Rotating before bounding: ten Majorana fermions with eight couplings

The γᵢ are Hermitian, with γᵢγⱼ + γⱼγᵢ = 2δᵢⱼ, and act on 32 states, of both fermion parities. A string is a Hermitian product such as iγ₁γ₂, and squares to 1. Enclose the lowest eigenvalue E₀ of
  (a) H = 3iγ₆γ₉ − 2γ₁γ₃γ₄γ₁₀ + 2γ₁γ₃γ₇γ₁₀ − 2γ₂γ₅γ₇γ₈ + 3γ₂γ₇γ₈γ₉ − 3γ₃γ₇γ₉γ₁₀ − 2γ₄γ₅γ₇γ₁₀ + γ₄γ₆γ₈γ₁₀
  (b) H = iγ₆γ₉ − γ₁γ₃γ₄γ₁₀ + γ₁γ₃γ₇γ₁₀ + 2γ₂γ₅γ₇γ₈ + 2γ₂γ₇γ₈γ₉ − γ₃γ₇γ₉γ₁₀ + 2γ₄γ₅γ₇γ₁₀ + γ₄γ₆γ₈γ₁₀

Bounds, including intermediate ones, are rounded outwards (lower ones down, upper ones up). Percentages come from the rounded numbers as printed.

(a) A sum Σ aP of mutually anticommuting strings squares to Σ a², so it is at least −√(Σ a²). Splitting the terms into such groups,
  −2γ₂γ₅γ₇γ₈ + 3γ₂γ₇γ₈γ₉ + 2γ₁γ₃γ₇γ₁₀ ≥ −√(4 + 9 + 4) = −√17
  3iγ₆γ₉ + γ₄γ₆γ₈γ₁₀ − 3γ₃γ₇γ₉γ₁₀ ≥ −√(9 + 1 + 9) = −√19
  −2γ₁γ₃γ₄γ₁₀ − 2γ₄γ₅γ₇γ₁₀ ≥ −4 (term by term)
and E₀ ≥ −4 − √17 − √19 ≥ −12.4821.

A unitary U = exp(iθG/2) keeps the spectrum but changes this bound, so G and θ can be chosen to improve it. A string P that anticommutes with G becomes U†PU = cP + i·sPG, where c = cos θ and s = sin θ. G = iγ₂γ₄γ₅γ₈γ₉γ₁₀ with c = 0.96, s = −0.28 sends
  3iγ₆γ₉ → (72i/25)γ₆γ₉ − (21i/25)γ₂γ₄γ₅γ₆γ₈γ₁₀, 2γ₁γ₃γ₇γ₁₀ → 1.92γ₁γ₃γ₇γ₁₀ − 0.56γ₁γ₂γ₃γ₄γ₅γ₇γ₈γ₉, −2γ₂γ₅γ₇γ₈ → −1.92γ₂γ₅γ₇γ₈ − 0.56γ₄γ₇γ₉γ₁₀, 3γ₂γ₇γ₈γ₉ → 2.88γ₂γ₇γ₈γ₉ + 0.84γ₄γ₅γ₇γ₁₀, −2γ₄γ₅γ₇γ₁₀ → −1.92γ₄γ₅γ₇γ₁₀ + 0.56γ₂γ₇γ₈γ₉, γ₄γ₆γ₈γ₁₀ → 0.96γ₄γ₆γ₈γ₁₀ + 0.28γ₂γ₅γ₆γ₉
and gives H′ = (72i/25)γ₆γ₉ − (21i/25)γ₂γ₄γ₅γ₆γ₈γ₁₀ − 2γ₁γ₃γ₄γ₁₀ + 1.92γ₁γ₃γ₇γ₁₀ − 0.56γ₁γ₂γ₃γ₄γ₅γ₇γ₈γ₉ − 1.92γ₂γ₅γ₇γ₈ − 0.56γ₄γ₇γ₉γ₁₀ + 3.44γ₂γ₇γ₈γ₉ − 1.08γ₄γ₅γ₇γ₁₀ − 3γ₃γ₇γ₉γ₁₀ + 0.96γ₄γ₆γ₈γ₁₀ + 0.28γ₂γ₅γ₆γ₉.

Grouping again,
  −1.92γ₂γ₅γ₇γ₈ + 1.92γ₁γ₃γ₇γ₁₀ − (21i/25)γ₂γ₄γ₅γ₆γ₈γ₁₀ − 3γ₃γ₇γ₉γ₁₀ ≥ −4.133
  (72i/25)γ₆γ₉ + 3.44γ₂γ₇γ₈γ₉ + 0.96γ₄γ₆γ₈γ₁₀ ≥ −4.588
  0.28γ₂γ₅γ₆γ₉ − 1.08γ₄γ₅γ₇γ₁₀ − 0.56γ₄γ₇γ₉γ₁₀ ≥ −1.249
  −0.56γ₁γ₂γ₃γ₄γ₅γ₇γ₈γ₉ − 2γ₁γ₃γ₄γ₁₀ ≥ −2.077
so E₀ ≥ −12.047.

For an upper bound, use the original H and start from the uniform mixture with γ₂γ₅γ₇γ₈ = γ₁γ₃γ₄γ₁₀ = γ₄γ₅γ₇γ₁₀ = 1, iγ₆γ₉ = −1. Apply U in turn for
  G = γ₃γ₆γ₇γ₁₀, c₁ = 15/17, s₁ = −8/17
  G = iγ₂γ₄γ₅γ₈γ₉γ₁₀, c₂ = 12/13, s₂ = 5/13
  G = iγ₁γ₂γ₃γ₅γ₈γ₁₀, c₃ = 12/13, s₃ = −5/13
Only products of the fixed strings have nonzero means in the starting state, so ⟨iγ₆γ₉⟩ = −c₁c₂ = −180/221, ⟨γ₁γ₃γ₄γ₁₀⟩ = c₃ = 12/13, ⟨γ₁γ₃γ₇γ₁₀⟩ = c₁c₂s₃ = −900/2873, ⟨γ₂γ₅γ₇γ₈⟩ = c₁c₂c₃ = 2160/2873, ⟨γ₂γ₇γ₈γ₉⟩ = −s₂ = −5/13, ⟨γ₃γ₇γ₉γ₁₀⟩ = −s₁ = 8/17, ⟨γ₄γ₅γ₇γ₁₀⟩ = c₂ = 12/13, ⟨γ₄γ₆γ₈γ₁₀⟩ = 0. This gives ⟨H⟩ = 3·(−180/221) − 2·(12/13) + 2·(−900/2873) − 2·(2160/2873) + 3·(−5/13) − 3·(8/17) − 2·(12/13) ≤ −10.8315.

Hence −12.047 ≤ E₀ ≤ −10.8315, a gap of 11% of the trial energy's depth below the spectrum's mean (at 0). Numerically (uncertified) E₀ ≈ −11.1531, so the lower bound has 74% of the slack.

(b) Grouping the terms,
  2γ₂γ₅γ₇γ₈ + γ₁γ₃γ₇γ₁₀ + γ₄γ₆γ₈γ₁₀ − γ₃γ₇γ₉γ₁₀ ≥ −√(4 + 1 + 1 + 1) = −√7
  2γ₂γ₇γ₈γ₉ + 2γ₄γ₅γ₇γ₁₀ ≥ −√(4 + 4) = −2√2
  iγ₆γ₉ − γ₁γ₃γ₄γ₁₀ ≥ −2 (term by term)
and E₀ ≥ −2 − 2√2 − √7 ≥ −7.4742.

G = iγ₂γ₄γ₅γ₈γ₉γ₁₀ with c = 0.6, s = −0.8 sends
  iγ₆γ₉ → (3i/5)γ₆γ₉ − (4i/5)γ₂γ₄γ₅γ₆γ₈γ₁₀, γ₁γ₃γ₇γ₁₀ → 0.6γ₁γ₃γ₇γ₁₀ − 0.8γ₁γ₂γ₃γ₄γ₅γ₇γ₈γ₉, 2γ₂γ₅γ₇γ₈ → 1.2γ₂γ₅γ₇γ₈ + 1.6γ₄γ₇γ₉γ₁₀, 2γ₂γ₇γ₈γ₉ → 1.2γ₂γ₇γ₈γ₉ + 1.6γ₄γ₅γ₇γ₁₀, 2γ₄γ₅γ₇γ₁₀ → 1.2γ₄γ₅γ₇γ₁₀ − 1.6γ₂γ₇γ₈γ₉, γ₄γ₆γ₈γ₁₀ → 0.6γ₄γ₆γ₈γ₁₀ + 0.8γ₂γ₅γ₆γ₉
and gives H′ = (3i/5)γ₆γ₉ − (4i/5)γ₂γ₄γ₅γ₆γ₈γ₁₀ − γ₁γ₃γ₄γ₁₀ + 0.6γ₁γ₃γ₇γ₁₀ − 0.8γ₁γ₂γ₃γ₄γ₅γ₇γ₈γ₉ + 1.2γ₂γ₅γ₇γ₈ + 1.6γ₄γ₇γ₉γ₁₀ − 0.4γ₂γ₇γ₈γ₉ + 2.8γ₄γ₅γ₇γ₁₀ − γ₃γ₇γ₉γ₁₀ + 0.6γ₄γ₆γ₈γ₁₀ + 0.8γ₂γ₅γ₆γ₉.

Grouping again,
  1.2γ₂γ₅γ₇γ₈ + 0.6γ₁γ₃γ₇γ₁₀ − (4i/5)γ₂γ₄γ₅γ₆γ₈γ₁₀ − γ₃γ₇γ₉γ₁₀ ≥ −1.855
  (3i/5)γ₆γ₉ − 0.4γ₂γ₇γ₈γ₉ + 0.6γ₄γ₆γ₈γ₁₀ ≥ −0.939
  0.8γ₂γ₅γ₆γ₉ − 0.8γ₁γ₂γ₃γ₄γ₅γ₇γ₈γ₉ + 2.8γ₄γ₅γ₇γ₁₀ + 1.6γ₄γ₇γ₉γ₁₀ ≥ −3.418
  −γ₁γ₃γ₄γ₁₀ ≥ −1
so E₀ ≥ −7.212.

For an upper bound, use the original H and start from the uniform mixture with γ₂γ₅γ₇γ₈ = iγ₆γ₉ = γ₄γ₅γ₇γ₁₀ = −1, γ₁γ₃γ₄γ₁₀ = 1. Apply U in turn for
  G = iγ₅γ₉, c₁ = 12/13, s₁ = 5/13
  G = γ₄γ₈γ₉γ₁₀, c₂ = 24/25, s₂ = −7/25
  G = iγ₁γ₂γ₃γ₅γ₈γ₁₀, c₃ = 24/25, s₃ = 7/25
  G = γ₃γ₆γ₇γ₁₀, c₄ = 24/25, s₄ = −7/25
Then ⟨iγ₆γ₉⟩ = −c₁c₂c₄ = −6912/8125, ⟨γ₁γ₃γ₄γ₁₀⟩ = c₃ = 24/25, ⟨γ₁γ₃γ₇γ₁₀⟩ = −c₁c₂s₃c₄ = −48384/203125, ⟨γ₂γ₅γ₇γ₈⟩ = −c₁c₂c₃c₄ = −165888/203125, ⟨γ₂γ₇γ₈γ₉⟩ = −s₁c₄ = −24/65, ⟨γ₃γ₇γ₉γ₁₀⟩ = −c₁c₂s₄ = 2016/8125, ⟨γ₄γ₅γ₇γ₁₀⟩ = −c₁ = −12/13, ⟨γ₄γ₆γ₈γ₁₀⟩ = c₁s₂ = −84/325. This gives ⟨H⟩ = −6912/8125 − 24/25 − 48384/203125 + 2·(−165888/203125) + 2·(−24/65) − 2016/8125 + 2·(−12/13) − 84/325 ≤ −6.7734.

Hence −7.212 ≤ E₀ ≤ −6.7734, a gap of 6.5% of the trial energy's depth below the spectrum's mean (at 0). Numerically E₀ ≈ −6.8658, so the lower bound has 79% of the slack.